Choosing N-representability conditions beyond P, Q and G: the valence electrons of GeAs at 1.95 Å

GeAs, with its nuclei 1.95 Å apart along z. We keep 9 electrons in 8 atom-centred combinations of ROHF/def2-TZVP orbitals of the doublet, and freeze the other 56. They are 1 = sp(As), 2 = sp(Ge), 3 = sp(Ge→As), 4 = sp(As→Ge), 5 = p(Ge), 6 = p(As), 7 = p′(Ge), 8 = p′(As).

H = Σ h_pq E_pq + ½ Σ (pq|rs)(E_pq E_rs − δ_qr E_ps), where E_pq = a_p†a_q + b_p†b_q, and a and b annihilate up and down electrons. Our bounds are for this finite model, defined by these rounded integrals, with h_pq = h_qp, (pq|rs) = (qp|rs) = (rs|pq) and all others zero. Repulsion integrals under 8 were replaced by their mean field. All energies are in millihartree.
h11 = −2879, h22 = −2500, h33 = −2761, h44 = −3078, h55 = −2424, h66 = −2695, h77 = −2422, h88 = −2704, h12 = 74, h13 = 38, h14 = −253, h23 = −257, h24 = 80, h34 = −560, h56 = −137, h78 = −142
(11|11) = 480, (11|22) = 169, (11|33) = 236, (11|44) = 365, (11|55) = 196, (11|66) = 377, (11|77) = 196, (11|88) = 377, (22|22) = 433, (22|33) = 340, (22|44) = 234, (22|55) = 353, (22|66) = 196, (22|77) = 354, (22|88) = 198, (33|33) = 444, (33|44) = 352, (33|55) = 357, (33|66) = 273, (33|77) = 357, (33|88) = 275, (44|44) = 506, (44|55) = 270, (44|66) = 389, (44|77) = 270, (44|88) = 391, (55|55) = 372, (55|66) = 234, (55|77) = 329, (55|88) = 226, (66|66) = 396, (66|77) = 225, (66|88) = 351, (77|77) = 373, (77|88) = 236, (88|88) = 399
(13|13) = 13, (14|14) = 27, (16|16) = 63, (18|18) = 63, (23|23) = 32, (24|24) = 11, (25|25) = 65, (27|27) = 65, (34|34) = 24, (35|35) = 42, (37|37) = 42, (46|46) = 47, (48|48) = 48, (57|57) = 22, (68|68) = 23
(11|13) = 29, (11|14) = −11, (11|23) = 24, (11|24) = −32, (22|13) = −31, (22|14) = 18, (22|23) = −16, (22|24) = 25, (33|12) = −13, (33|13) = −41, (33|14) = 23, (33|23) = 41, (33|24) = −8, (33|34) = 50, (33|56) = 14, (33|78) = 15, (44|12) = −12, (44|13) = −12, (44|14) = 43, (44|23) = 33, (44|24) = −41, (44|34) = 55, (44|56) = 15, (44|78) = 17, (55|12) = −10, (55|13) = −31, (55|14) = 20, (55|23) = 25, (55|34) = 23, (66|12) = −8, (66|14) = 28, (66|23) = 27, (66|24) = −31, (66|34) = 25, (77|12) = −10, (77|13) = −31, (77|14) = 20, (77|23) = 25, (77|34) = 22, (88|12) = −8, (88|14) = 29, (88|23) = 27, (88|24) = −31, (88|34) = 26, (88|78) = 8
(13|14) = −12, (13|34) = −9, (14|34) = 10, (15|16) = −9, (16|35) = 8, (16|36) = 8, (16|46) = 31, (17|18) = −9, (18|37) = 8, (18|38) = 8, (18|48) = 31, (23|24) = −13, (23|34) = 13, (24|34) = −8, (25|26) = −9, (25|35) = 29, (25|36) = 8, (25|46) = 9, (27|28) = −10, (27|37) = 29, (27|38) = 8, (27|48) = 9, (34|56) = 8, (34|78) = 9, (35|36) = 11, (35|46) = 18, (36|46) = 9, (37|38) = 11, (37|48) = 18, (38|48) = 9, (45|46) = 8, (47|48) = 8

How cheaply can we bound the energy E of the lowest doublet to within 2? The variational 2-RDM (two-electron reduced density matrix) lower bound, or bootstrap, is a semidefinite program. Its unknowns are the one- and two-body moments (expectation values), and it minimizes ⟨H⟩ under conditions that the true state meets. The moments that it finds, the minimizer, need not be those of any state. They can be taken real, and averaged over spin rotations and the changes of orbitals' signs that leave H unchanged. For an open shell, averaging over rotations makes the program smaller but the bound weaker. We start with the sum rules ⟨N⟩ = 9, ⟨E_pq N⟩ = 9⟨E_pq⟩ and ⟨S²⟩ = ¾, and with ⟨O†O⟩ ≥ 0 for every O that removes two electrons (the P condition), adds two (Q) or moves one (G). At each step we try further conditions, going on to larger ones, up to a limit, if none gains much. We shortlist them by their results, and from that list keep the cheapest that meets the target, or else the cheapest that gains at least half as much as the best.

For orbital 1, say, α1 = a1†a1, β1 = b1†b1, α1′ = 1 − α1, n1 = E11, m1 = 2 − n1, q1 = n1 − 1, S1 is its spin, and z1, s1 and d1 project on zero, single and double occupation. A configuration lists the number of electrons in each orbital. The upper bound comes from a trial state, here the lowest doublet eigenvector, at −15290.36. Its main configurations, with their weights rounded down, are 22111101 22.9%, 22021101 12.4%, 22110201 10.2%, 22201101 7.5%, 22110210 7.4%, 22111110 6.9%. Numbers are computed in floating point unless they are called proved. Proved bounds are rounded outwards. Unproved energies and gains can be off by 1 in their last digit, as we round them so that they add up. Working uses the printed numbers, an expectation value given without working uses the unrounded moments, and a 0 may be a small number rounded.

Step 1. P, Q and G give −15319.35, which leaves a gap of 28.99. We show a few of the moments, rounded, in units of 10⁻³. We mostly pick ones that differ a lot from the trial state's, or that a test below depends on.
moment | meaning | trial state | minimizer
m2 | holes in sp(Ge) | 34 | 279
q6 | excess electrons in p(As) | 260 | 132
s6 | p(As) singly occupied | 580 | 636
m2n7 | holes in sp(Ge) times electrons in p′(Ge) | 49 | 320
S7·S8 | spin correlation of p′(Ge) and p′(As) | 0 | −263
E32 | an electron from sp(Ge) to sp(Ge→As) | 22 | 100
E78 | an electron from p′(As) to p′(Ge) | 434 | 673
Against the trial state, the minimizer changes the terms of H that move no electrons by +27.9. Among the others, it saves most on moving an electron from p′(As) to p′(Ge) (−47.4), then an electron from sp(Ge) to sp(Ge→As) (−20.8), then an electron from sp(As) to sp(As→Ge) (−16.1).

To find the numbered tests, we scan thousands of simple inequalities at the minimizer, and pick a few that it breaks, favouring short ones with a large estimated gain.

(1) An odd number of electrons in sp(Ge), p′(Ge) and p′(As) leaves a net spin. With Y = m2 − n7 − q8 and T = S2 + S7 + S8, Y + 2Tz is odd, so its square is at least 1, and averaging over rotations gives 3Y² + 4T² ≥ 3.
⟨Y²⟩ = ⟨1 + m2 + n7 + 2 z2 + 2 d7 − s8 − 2 m2n7 − 2 m2q8 + 2 n7q8⟩ = 1000 + 279 + 630 + 2(32) + 2(58) − 692 − 2(320) − 2(−10) + 2(−275) = 227
⟨T²⟩ = ⟨¾ s2 + ¾ s7 + ¾ s8 + 2 S2·S7 + 2 S2·S8 + 2 S7·S8⟩ = ¾(215) + ¾(514) + ¾(692) + 2(32) + 2(−52) + 2(−263) ≈ 500
⟨3Y² + 4T² − 3⟩ = 3(227) + 4(500) − 3000 = −319, which is impossible. The trial state gives 109.

(2) X = −q5 − q6, or 2 less the electrons in p(Ge) and p(As), takes integer values, so X² ≥ X.
⟨X⟩ = ⟨−q5 − q6⟩ = −(−277) − 132 = 145
⟨X²⟩ = ⟨2 − s5 − s6 + 2 q5q6⟩ = 2000 − 574 − 636 + 2(−354) = 82
⟨½X(X − 1)⟩ = ½(82) − ½(145) = −31.5, which is impossible. The trial state gives 15.1. Mixing in 31.5/46.6 ≈ 68% of the trial state would repair it, so alone it can close at most that much of the gap.

Erdahl's T1 condition is ⟨O†O + OO†⟩ ≥ 0 for any sum O of products of three annihilators. The three-body terms cancel. T2 is like T1, but for products of a creator followed by two annihilators. T2′ extends T2 by letting each of its two squares add its own single annihilators, on any of the same orbitals, to O. Braces limit O to some orbitals. Three sets in braces give the orbitals for each of O's three factors. We can ask that a few orbitals have a positive reduced density matrix, with only the electron numbers and spins that the other orbitals can complete. Its higher moments are new unknowns, shared with any other condition on those orbitals.
A condition's cost is its number of Lagrange multipliers: one for an equation or inequality, and r(r + 1)/2 for each spin block with r rows, which makes 6304 for P, Q and G. Its least eigenvalue is that of its matrix at the current minimizer, in the moments' units, with a row for each distinct product of operators. Its gain is the rise in the bound when we add it and solve again. A density matrix has a row for each allowed state. Higher moments are chosen to make the least eigenvalue as large as possible, even where kept conditions share them.
To search for good orbitals for a type of condition, we estimate the gains of many choices, solve with up to three of the most promising, and list the best. Other candidates may just take the orbitals of a numbered test. In all we solve with 15 conditions, and list 10.
condition | cost | least eigenvalue | gain
(2) alone | 1 | – | 0.53
(2) for every choice of orbitals | 28 | – | 0.81
(1) for every choice of orbitals | 56 | – | 1.44
density matrix of {2,7,8} | 105 | −1.8 | 1.61
density matrix of {2,3,4} | 105 | −0.71 | 2.31
T2′ on {5,6}†{7,8}{7,8} | 139 | −26 | 1.15
density matrices of all pairs | 420 | −6.8 | 1.55
T2 on {2,3,4} | 423 | −6.8 | 1.13
T2 on {5,6,7,8}†{5,8}{6,7,8} | 1200 | −26 | 2.10
T1 on {5,7}{2,6,7,8}{2,3,5,6,8} | 1264 | −28 | 4.59
We keep the density matrix of {2,3,4}, and the gap falls to 26.68.

Step 2.
moment | meaning | trial state | minimizer
m2 | holes in sp(Ge) | 34 | 271
q6 | excess electrons in p(As) | 260 | 138
q8 | excess electrons in p′(As) | −291 | −67
S7·S8 | spin correlation of p′(Ge) and p′(As) | 0 | −254
E78 | an electron from p′(As) to p′(Ge) | 434 | 665

(3) X = n7 + q8, the electrons in p′(Ge) and p′(As) less 1, takes integer values, so X² ≥ X.
⟨X⟩ = ⟨n7 + q8⟩ = 620 + (−67) = 553
⟨X²⟩ = ⟨1 + n7 + 2 d7 − s8 + 2 n7q8⟩ = 1000 + 620 + 2(56) − 689 + 2(−275) = 493
⟨½X(X − 1)⟩ = ½(493) − ½(553) = −30, which is impossible. The trial state gives 14.2.

(4) An odd number of electrons in sp(Ge), p(Ge) and p(As) leaves a net spin. With Y = m2 − q5 − q6 − 1 and T = S2 − S5 − S6, Y + 2Tz is odd, so 3Y² + 4T² ≥ 3.
⟨Y²⟩ = ⟨3 − m2 + 2 q5 + 2 q6 + 2 z2 − s5 − s6 − 2 m2q5 − 2 m2q6 + 2 q5q6⟩ = 3000 − 271 + 2(−275) + 2(138) + 2(30) − 572 − 633 − 2(19) − 2(15) + 2(−356) = 530
⟨T²⟩ = ⟨¾ s2 + ¾ s5 + ¾ s6 − 2 S2·S5 − 2 S2·S6 + 2 S5·S6⟩ = ¾(210) + ¾(572) + ¾(633) − 2(36) − 2(−39) + 2(−378) ≈ 311
⟨3Y² + 4T² − 3⟩ = 3(530) + 4(311) − 3000 = −166, which is impossible. The trial state gives 60. So alone it can close at most 166/226 ≈ 73% of the gap.

We solve with 14 conditions, and list 9.
condition | cost | least eigenvalue | gain
(4) alone | 1 | – | 0.11
density matrix of {7,8} | 15 | −6.4 | 0.70
T2 on {1,2} | 39 | 0.75 | 0.00
density matrix of {2,5,6} | 105 | −1.7 | 2.37
T2′ on {1,3,4} | 606 | −3.3 | 0.51
density matrix of {5,6,7,8} | 944 | −0.66 | 5.89
T2′ on {5,6,7,8}†{6,7,8}{6,7,8} | 1068 | −26 | 1.56
T2 on {5,6,7,8}†{6,8}{5,7,8} | 1200 | −26 | 2.41
T1 on {5,7}{2,6,7,8}{2,3,5,6,8} | 1264 | −27 | 4.47
We keep the density matrix of {5,6,7,8}, and the gap falls to 20.79.

Step 3.
moment | meaning | trial state | minimizer
m2 | holes in sp(Ge) | 34 | 280
S7·S8 | spin correlation of p′(Ge) and p′(As) | 0 | −221
E32 | an electron from sp(Ge) to sp(Ge→As) | 22 | 110
E78 | an electron from p′(As) to p′(Ge) | 434 | 642
E78q3 | an electron from p′(As) to p′(Ge), times excess electrons in sp(Ge→As) | −61 | −125

(5) This tests the amplitude for moving an electron from p′(As) to p′(Ge) with the T2 operators u = a7†a3a4, v = a8†a3a4, w = b7†b3a4 and x = b8†a3b4, writing (u,v) for ⟨u†v + vu†⟩.
(u,u) = ⟨α3α4α7′ + α3′α4′α7⟩ = ⟨¼ + ¼ q3 + ¼ q4 + ¼ q3q4 − ¼ q3n7 − ¼ q4n7 + ⅓ S3·S4 − ⅓ S3·S7 − ⅓ S4·S7⟩ = 17
(v,v) = ⟨α3α4α8′ + α3′α4′α8⟩ = ⟨¼ + ¼ q3q4 − ¼ q3q8 − ¼ q4q8 + ⅓ S3·S4 − ⅓ S3·S8 − ⅓ S4·S8⟩ = 28
(w,w) = ⟨β3α4β7′ + β3′α4′β7⟩ = ⟨¼ + ¼ q3 + ¼ q4 + ¼ q3q4 − ¼ q3n7 − ¼ q4n7 − ⅓ S3·S4 − ⅓ S3·S7 + ⅓ S4·S7⟩ = 247
(x,x) = ⟨α3β4β8′ + α3′β4′β8⟩ = ⟨¼ + ¼ q3q4 − ¼ q3q8 − ¼ q4q8 − ⅓ S3·S4 + ⅓ S3·S8 − ⅓ S4·S8⟩ = 249
(u,v) = ⟨a7†a8 − a7†a8α3 − a7†a8α4⟩ = ⟨⅙ E78 − ⅙ E78q3 − ⅙ E78q4 + ⅙ E38E73 + ⅙ E48E74⟩ = 24
(u,w) = ⟨a3†b7†b3a7⟩ = ⟨−⅔ S3·S7⟩ = −17
(u,x) = ⟨a7†b4†b8a4⟩ = ⟨⅙ E78 + ⅙ E78q4 + ⅓ E48E74⟩ = 1
(v,w) = ⟨a3†b7†b3a8⟩ = ⟨⅙ E78 + ⅙ E78q3 + ⅓ E38E73⟩ = 0
(v,x) = ⟨a4†b8†b4a8⟩ = ⟨−⅔ S4·S8⟩ = −24
(w,x) = 0
For O = 13u − 11v + w − x, (O,O) = 169(17) + 121(28) + 247 + 249 − 286(24) + 26(−17) − 26(1) − 22(0) + 22(−24) − 2(0) = −1103, which is impossible. The trial state gives 1517.

Doublet or quartet limits O to that spin.
We solve with 21 conditions, and list 12.
condition | cost | least eigenvalue | gain
T2 on {7,8}†{3}{4} | 13 | −5.0 | 0.31
T2′ on {1,3,4} | 606 | −3.2 | 0.54
T1 on {2,3,4,7,8} | 875 | −8.5 | 1.79
density matrix of {3,4,7,8} | 944 | −0.24 | 2.34
T2′ on {3,4}†{5,6}{3,4,7,8} | 1126 | −6.6 | 0.53
T1 on {2,4}{3,5,7}{2,3,4,6,8} | 1271 | −7.7 | 1.98
T1 on {1,2,3,4,7,8} | 2695 | −10 | 3.20
quartet T2 on {2,3,4,7,8}†{3,5,6,7,8}{4,5,6,7,8} | 2850 | −8.5 | 1.43
T2′ on {1,2,3,4} | 2928 | −5.4 | 1.39
T1 on {2,3,4,5,6,7,8} | 6958 | −14 | 5.01
T2 on {2,3,4,7,8}†{2,4,7,8}{2,3,4,7,8} | 8535 | −11 | 2.55
T1 on {2,3,5,8}{3,4,6,8}{1,2,4,5,6,7,8} | 8584 | −10 | 4.94
We keep T1 on {1,2,3,4,7,8}, and the gap falls to 17.59.

Step 4.
moment | meaning | trial state | minimizer
m2 | holes in sp(Ge) | 34 | 292
n7 | electrons in p′(Ge) | 319 | 590
S7·S8 | spin correlation of p′(Ge) and p′(As) | 0 | −217
E32 | an electron from sp(Ge) to sp(Ge→As) | 22 | 113
E78 | an electron from p′(As) to p′(Ge) | 434 | 647
Against the trial state, the minimizer changes the terms of H that move no electrons by +45.4. Among the others, it saves most on moving an electron from p′(As) to p′(Ge) (−43.7), then an electron from sp(Ge) to sp(Ge→As) (−22.6), then an electron from sp(As) to sp(As→Ge) (−18.7).

The stability condition is ⟨[O†, [H, O]]⟩ ≥ 0 for every combination O of the E_pq, which keeps N and S and so can't lower the energy.
We solve with 14 conditions, and list 12.
condition | cost | least eigenvalue | gain
density matrices of all pairs | 420 | −0.18 | 0.00
density matrix of {1,3,4,6} | 944 | −0.07 | 1.59
density matrices of {1,3,4,6} and {1,3,4,8} | 1888 | −0.07 | 1.95
stability condition | 2080 | – | 0.00
T2′ on {2,3,4,5}†{2,3,4,6}{2,4,5,6} | 6073 | −9.9 | 1.80
T2 on {1,2,3,4,6}†{4,5,6}{2,3,5,6} | 6085 | −8.5 | 1.58
T1 on {2,3,4,5,6,7,8} | 6958 | −13 | 2.90
T2′ on {2,3,4,5,6} | 10455 | −14 | 2.73
all of T1 | 15792 | −14 | 4.54
T2′ on {2,3,4,5,6}†{1,2,3,4,6}{1,2,3,5,6} | 19503 | −16 | 3.72
quartet T2 | 25200 | −7.2 | 4.41
T2 on {2,3,4,5,6,7,8}†{2,3,5,6,7}{2,4,5,6,8} | 50239 | −12 | 3.52
We keep T1 on {2,3,4,5,6,7,8}, and the gap falls to 14.69.

Step 5. The unit is now 10⁻⁴.
moment | meaning | trial state | minimizer
m2 | holes in sp(Ge) | 344 | 3057
S7·S8 | spin correlation of p′(Ge) and p′(As) | 0 | −2282
E31 | an electron from sp(As) to sp(Ge→As) | 5 | 591
E41 | an electron from sp(As) to sp(As→Ge) | 26 | 674
E78 | an electron from p′(As) to p′(Ge) | 4342 | 6552

(6) This tests the amplitude for moving an electron from sp(As) to sp(As→Ge) with the T2 operators u = b1†a3a4, v = b1†a1a3, w = b1†a1a4 and x = b3†a1a4.
(u,u) = ⟨β1′α3α4 + β1α3′α4′⟩ = ⟨¼ − ¼ q3 − ¼ q4 + ¼ m1q3 + ¼ m1q4 + ¼ q3q4 + ⅓ S1·S3 + ⅓ S1·S4 + ⅓ S3·S4⟩ = 467
(v,v) = ⟨α1β1′α3 + α1′β1α3′⟩ = ⟨½ m1 − z1 + ⅔ S1·S3⟩ = 416
(w,w) = ⟨α1β1′α4 + α1′β1α4′⟩ = ⟨½ m1 − z1 + ⅔ S1·S4⟩ = 391
(x,x) = ⟨α1β3′α4 + α1′β3α4′⟩ = ⟨¼ − ¼ q3 + ¼ q4 + ¼ m1q3 − ¼ m1q4 − ¼ q3q4 + ⅓ S1·S3 + ⅓ S1·S4 + ⅓ S3·S4⟩ = 2728
(u,v) = ⟨a4†a1 − a4†a1β1′ − a4†a1α3⟩ = ⟨⅓ E41 − ½ E41m1 − ⅙ E41q3 + ⅙ E31E43⟩ = 381
(u,w) = ⟨−a3†a1 + a3†a1β1′ + a3†a1α4⟩ = ⟨−⅓ E31 + ½ E31m1 + ⅙ E31q4 − ⅙ E41E34⟩ = −227
(u,x) = ⟨−a3†b3†b1a1⟩ = ⟨−½ E31²⟩ = 149
(v,w) = ⟨−a4†a3α1′ + a4†a3β1′⟩ = ⟨⅙ E43m1 − ⅓ E41E13⟩ = 4
(v,x) = ⟨−a3†b3†b1a4⟩ = ⟨−½ E31E34⟩ = −174
(w,x) = ⟨b3†b1α1′ − b3†b1α4⟩ = ⟨−⅓ E31 + ½ E31m1 − ⅓ E31q4 − ⅙ E41E34⟩ = −133
For O = 11u − 10v + 6w − x, (O,O) = 121(467) + 100(416) + 36(391) + 2728 − 220(381) + 132(−227) − 22(149) − 120(4) + 20(−174) − 12(−133) = −4515, which is impossible. The trial state gives 2173.

condition | cost | least eigenvalue | gain
(6) with any coefficients | 10 | −18 | 0.14
T2 on {1,3}†{1,3}{1,4} | 126 | −18 | 0.14
density matrices of all pairs | 420 | −5.9 | 0.02
stability condition | 2080 | – | 0.00
T2′ on {1,2,3,4}†{1,3,5,6}{1,2,4,5,6} | 10912 | −46 | 1.48
all of T1 | 15792 | −49 | 1.64
T2 on {1,2,3,4,5,6} | 27531 | −70 | 2.50
We keep T2′ on {1,2,3,4}†{1,3,5,6}{1,2,4,5,6}, and the gap falls to 13.21.

Step 6. The unit is now 10⁻³.
moment | meaning | trial state | minimizer
m2 | holes in sp(Ge) | 34 | 301
n7 | electrons in p′(Ge) | 319 | 593
S7·S8 | spin correlation of p′(Ge) and p′(As) | 0 | −223
E32 | an electron from sp(Ge) to sp(Ge→As) | 22 | 115
E78 | an electron from p′(As) to p′(Ge) | 434 | 651

condition | cost | least eigenvalue | gain
all of T1 | 15792 | −3.7 | 1.07
T2 on {1,2,3,4,5,6} | 27531 | −3.0 | 1.08
T2′ on {2,4,6,7,8}†{2,4,5,6,7}{2,3,4,5,6,7,8} | 33730 | −8.9 | 3.24
We keep T2′ on {2,4,6,7,8}†{2,4,5,6,7}{2,3,4,5,6,7,8}, and the gap falls to 9.97.

Step 7. The unit is now 10⁻⁴.
moment | meaning | trial state | minimizer
m2 | holes in sp(Ge) | 344 | 2425
q8 | excess electrons in p′(As) | −2912 | −950
S7·S8 | spin correlation of p′(Ge) and p′(As) | 0 | −1998
E32 | an electron from sp(Ge) to sp(Ge→As) | 225 | 933
E78 | an electron from p′(As) to p′(Ge) | 4342 | 6319
Against the trial state, the minimizer changes the terms of H that move no electrons by +43.6. Among the others, it saves most on moving an electron from p′(As) to p′(Ge) (−40.1), then an electron from sp(Ge) to sp(Ge→As) (−17.4), then an electron from sp(As) to sp(As→Ge) (−17.1).

condition | cost | least eigenvalue | gain
density matrices of all pairs | 420 | 0.84 | 0.00
stability condition | 2080 | – | 0.00
all of T1 | 15792 | −37 | 0.86
T2 on {1,2,3,4,5,6}†{1,3,4}{1,2,3,4,5,6} | 15831 | −19 | 0.37
T2 on {1,2,3,4,5,6} | 27531 | −27 | 0.71
We keep all of T1, and the gap falls to 9.11.

Step 8.
moment | meaning | trial state | minimizer
m2 | holes in sp(Ge) | 344 | 2282
q8 | excess electrons in p′(As) | −2912 | −1068
S7·S8 | spin correlation of p′(Ge) and p′(As) | 0 | −1877
E32 | an electron from sp(Ge) to sp(Ge→As) | 225 | 883
E78 | an electron from p′(As) to p′(Ge) | 4342 | 6202

We solve with 6 conditions, and list 5.
condition | cost | least eigenvalue | gain
density matrices of all pairs | 420 | 0.81 | 0.00
density matrix of {1,3,4,8} | 944 | −0.35 | 0.53
stability condition | 2080 | – | 0.00
T2 on {1,2,3,4,7,8} | 27531 | −33 | 0.61
T2 on {1,2,3,4,5,6} | 27531 | −20 | 0.45
We keep the density matrix of {1,3,4,8}, and the gap falls to 8.58.

We stop here, at our limit of eight steps.

These eight additions cost 72080, and fall short of the target. Leaving out each addition in turn would lose 0.01, 0.54, 0.00, 0.00, 0.18, 3.03, 0.93 and 0.53. For comparison, P, Q and G would leave 14.79 with all of T1 at a cost of 15792, or 1.58 with all of T2′ at a cost of 164856.

For the member of the multiplet with Sz = S, which S₊ annihilates, instead of the average over rotations, P, Q and G alone would cost 18200 and leave an energy gap of 16.41.

For the conditions that we kept, the Lagrange multipliers write H as a constant plus terms with nonnegative expectation values (a sum-of-squares certificate, too long to print). Rounding them and the trial state, checking in exact arithmetic and rounding the result outwards proves −15298.95 ≤ E ≤ −15290.36.
Evaluating the certificate in the trial state shows where the remaining gap is, rounded so as to add up: 0.25 in P, 0.88 in Q, 1.86 in G, 0.04 in the density matrix of {2,3,4}, 0.35 in the density matrix of {5,6,7,8}, 0.44 in T2′ on {1,2,3,4}†{1,3,5,6}{1,2,4,5,6}, 2.04 in T2′ on {2,4,6,7,8}†{2,4,5,6,7}{2,3,4,5,6,7,8}, 2.36 in all of T1 and 0.36 in the density matrix of {1,3,4,8}. The other conditions have under 0.01 each.